Laser alignment of 1,3-dichlorobenzene at 1 GW/cm²

Treat 1,3-dichlorobenzene (SMILES Clc1cccc(Cl)c1) as a rigid rotor with polarizabilities 19.72, 15.72 and 8.68 Å³ along its principal axes of inertia a, b and c (B3LYP/def2-SVPD), in a linearly polarized, nonresonant laser. With no angular momentum about the polarization, a state is a function of the polarization's direction n = (x, y, z) in that frame. In GHz, with L = −i n×∇ on the unit sphere, rounded rotational constants, a coupling of 0.3163 per Å³·GW/cm² and an isotropic shift dropped,

H = 2.81 L_x² + 0.851 L_y² + 0.653 L_z² − 3.49x² − 2.23y².

Ignoring nuclear spin, bound the ground level E, the distance δ to the lowest level that is odd under n → −n, and the alignment ⟨x²⟩. All claims are about this model, not about experiment.

Bounds, including derived ones, are rounded outwards (lower ones down, upper ones up). Percentages come from the printed numbers.

Write X = x², Y = y² and Z = z², so that X + Y + Z = 1. Since ‖(iL_x − w·yz)ψ‖² ≥ 0, L_x² ≥ w(Z − Y) − w²YZ for any real w, and cyclically for the other axes. The choices w = (−0.27, 1.14, −0.87) give

2.81 L_x² ≥ −0.7587(Z − Y) − 0.204849YZ,
0.851 L_y² ≥ 0.97014(X − Z) − 1.1059596ZX,
0.653 L_z² ≥ −0.56811(Y − X) − 0.4942557XY,

so H ≥ U ≈ −1.95175X − 2.03941Y − 1.72884Z − 0.20485YZ − 1.10596ZX − 0.49426XY. A quadratic on a triangle is lowest at a corner, or at a stationary point of an edge or of the inside. The corners give −1.95175, −2.03941 and −1.72884, and the stationary points −2.12802 at (0.601, 0, 0.399), −2.12303 at (0.411, 0.589, 0) and −2.13087 at (0.516, 0.23, 0.254). Hence E ≥ −2.1309, where the potential alone gives −3.49.

The table shows what each square is worth, with the other w's optimized again. If the w's add to zero, U is the local energy of the exponential of a quadratic form, as in Barta's method. Slack is the distance to the best upper bound below, −2.04272975, relative to the zero-point energy 1.45.

choice | bound | slack
all three free | −2.1309 | 6.1%
sum zero: (−0.27, 1.14, −0.87) | −2.1309 | 6.1%
without 2.81 L_x² | −2.292 | 17%
without 0.851 L_y² | −2.403 | 25%
without 0.653 L_z² | −2.318 | 19%

Here the third free parameter gains almost nothing over Barta's form.

From above, a constant has energy −5.72/3, so E ≤ −1.9066, too high by 9.4% of the zero-point energy. To converge, keep the spherical harmonics of one parity up to degree J (Ritz's upper bound), and among the rest replace the potential by −3.49. That lowers H and leaves only degree J + 2 coupled, while higher degrees lie above 0.653(J + 4)(J + 5) − 3.49.

J (even, odd) | E | odd level | δ | time
0, 1 | [−2.09, −1.90] | [−1.101, −1.035] | [0.79, 1.06] | 8 ms
2, 3 | [−2.04281, −2.04191] | [−1.09082, −1.09067] | [0.9510, 0.9522] | 10 ms
4, 5 | [−2.04273054, −2.04272975] | [−1.090803132, −1.090803063] | [0.951926, 0.951928] | 10 ms

This passes the three squares at J = 0. Without the laser δ would be 1.504, so it is now 0.63 of that. E is concave in the coefficient 3.49 of −x², with slope −⟨x²⟩. It is at least −2.029738 at 3.46 and −2.055767 at 3.52, and at most −2.042729 midway. So (−2.029738 + 2.042729)/0.03 ≤ ⟨x²⟩ ≤ (−2.042729 + 2.055767)/0.03, and the a axis of 1,3-dichlorobenzene has 0.4330 ≤ ⟨x²⟩ ≤ 0.4346. The last Ritz state has means (0.434, 0.299, 0.267) for (X, Y, Z), uncertified.

Gaps and ratios use the printed bounds unless stated. Intermediate decimals and uncertified values are each rounded from full precision.